How a potential on C4 polarizes the rest of vinylene carbonate

Vinylene carbonate, C₃H₂O₃, is the planar ring O–C(O)–O–CH–CH, numbered 1 to 5 in that order, with O6 on C2. The ring atoms lie on a circle in the yz plane, with z pointing from its centre to C2 and numbers increasing from +z towards +y, and outside bonds are radial. Its bonds, and their symmetric copies, are O1–C2 = 1.37, O3–C4 = 1.36, C4–C5 = 1.35, C2–O6 = 1.19 and C–H = 1.09 Å. Ĥ is the Coulomb Hamiltonian of 8 π electrons (36 more are frozen) in 6 orbitals: π₁² π₂² π₃² π₄² of Hartree–Fock (RHF) in cc-pVDZ, and the 2 virtual π combinations closest to the STO-3G space. Its rounded integrals define a finite-basis problem, not the continuum one. Energies are in Eh, with totals counted from E(RHF) = −339.356 Eh. The Fock levels are π₁ −0.727 (28% each on O1 and O3), π₂ −0.592 (46% each on O1 and O3), π₃ −0.533 (57% on O6), π₄ −0.362 (33% each on C4 and C5), π₅ 0.250 (46% each on C4 and C5) and π₆ 0.259 (60% on C2). Percentages are uncertified weights of orbitals on atoms and, below, of vectors in excitations i → a of the RHF determinant (only the largest are listed).

ψ is the lowest of 57 ¹A₁ states (in C₂v), with energy E₀. Let O_b be the number of π electrons on atom b, in Löwdin-orthogonalized projections of the valence STO-3G functions. Adding −εO_a to Ĥ, where a is C4, changes ⟨O_b⟩ by εR_b to first order. Bound R_b, first when b is O1. Bounds are rounded outwards. Widths are taken from the printed bounds; other table entries, intermediate steps and diagnostics use unrounded values.

As an exception, the self-response's ratio to the uncoupled one comes from the printed numbers. Its range is rounded outwards.

R_b = 2⟨f|K⁻¹|g⟩, where K = Ĥ − E₀, and f and g are the parts of O_aψ and O_bψ orthogonal to ψ. An untimed diagonalization, then verified, supplies ψ and the gap in K ⪰ Δ for each symmetry in which f has a part:
symmetry | states | lowest state | Δ | f consists of | ‖f‖ | ‖g‖ | ⟨f, g⟩
¹A₁ | 56 | 87% π₄ → π₆ | 0.395 | 89% π₂ → π₅ | 0.1881 | 0.2985 | −0.0344
¹B₂ | 48 | 74% π₄ → π₅ | 0.410 | 60% π₄ → π₅ and 19% π₃ → π₅ | 0.5495 | 0.2951 | 0.0209

For any x and y, with residuals r = f − Kx and s = g − Ky, J = ⟨f, y⟩ + ⟨x, s⟩ is off by ⟨r|K⁻¹|s⟩. As ‖2K⁻¹ − 1/Δ‖ ≤ 1/Δ, R_b lies in 2J + (⟨r, s⟩ ± ‖r‖‖s‖)/Δ, summed over symmetries (Barnsley–Robinson). With x = y = 0 this is (−0.03437 ± 0.1881×0.2985)/0.395 + (0.02095 ± 0.5495×0.2951)/0.410 ≈ [−0.58, 0.51]. Taking x = f/ω, with f's mean excitation energy ω = 0.565 and 0.527, and y likewise, gives −0.0804 + (−0.0005135 ± 0.02259×0.07441)/0.395 + (0.001809 ± 0.1179×0.04888)/0.410 ≈ [−0.096, −0.058]. Later rows make J stationary in larger spaces: the span of O_cψ over all atoms c, or excitations of the determinant. Widths are relative to the uncertified R_b = −0.0779.
x and y | dimension | ms | 2J | centre shift | ± | R_b | relative width | R_a
x = y = 0 | 0 | 1 | 0 | −0.036 | 0.538 | [−0.58, 0.51] | 1400% | [0.00, 1.66]
x ∝ f, y ∝ g | 2 | 1 | −0.0804 | 0.0031 | 0.0183 | [−0.096, −0.058] | 49% | [1.270, 1.341]
span of all O_cψ | 5 | 2 | −0.0803 | 0.0017 | 0.0156 | [−0.095, −0.062] | 42% | [1.277, 1.338]
singles | 8 | 1 | −0.055 | −0.035 | 0.176 | [−0.27, 0.09] | 462% | [1.20, 1.59]
up to doubles | 44 | 1 | −0.061 | −0.026 | 0.098 | [−0.19, 0.02] | 270% | [1.23, 1.55]
up to triples | 84 | 1 | −0.0772 | −0.0022 | 0.0056 | [−0.085, −0.073] | 15% | [1.3180, 1.3257]

2J is no bound off the diagonal: it is too high in the row 'singles' and too low in 'x ∝ f, y ∝ g'. Pooling the symmetries, with one gap and total norms, would make the doubles' interval 1.2 times as wide. The 5 vectors made from the correlated ψ give an interval 6.4 times narrower than the 44 excitations of the determinant.

For all atoms, beside the uncertified sum over uncoupled RHF orbitals:
b | bonds from C4 | ⟨f, g⟩ | uncoupled | x ∝ f, y ∝ g | span of all O_cψ | up to triples | first of all the trial spaces to fix the sign
C4 | 0 | 0.3374 | 1.449 | [1.270, 1.341] | [1.277, 1.338] | [1.3180, 1.3257] | x ∝ f, y ∝ g
O3 | 1 | −0.0553 | −0.039 | [−0.176, −0.139] | [−0.171, −0.139] | [−0.161, −0.149] | x ∝ f, y ∝ g
C5 | 1 | −0.2666 | −1.269 | [−1.088, −1.017] | [−1.085, −1.024] | [−1.0718, −1.0641] | x ∝ f, y ∝ g
O1 | 2 | −0.0134 | −0.117 | [−0.096, −0.058] | [−0.095, −0.062] | [−0.085, −0.073] | x ∝ f, y ∝ g
C2 | 2 | 0.0004 | −0.015 | [−0.007, 0.009] | [−0.006, 0.009] | [−0.0035, 0.0053] | never
O6 | 3 | −0.0025 | −0.008 | [−0.028, −0.012] | [−0.027, −0.015] | [−0.027, −0.015] | x ∝ f, y ∝ g

Alternation of the sign with the number of bonds provably fails at O1. By the best bounds on R_a, the self-response is 0.90 to 0.92 times the uncoupled one.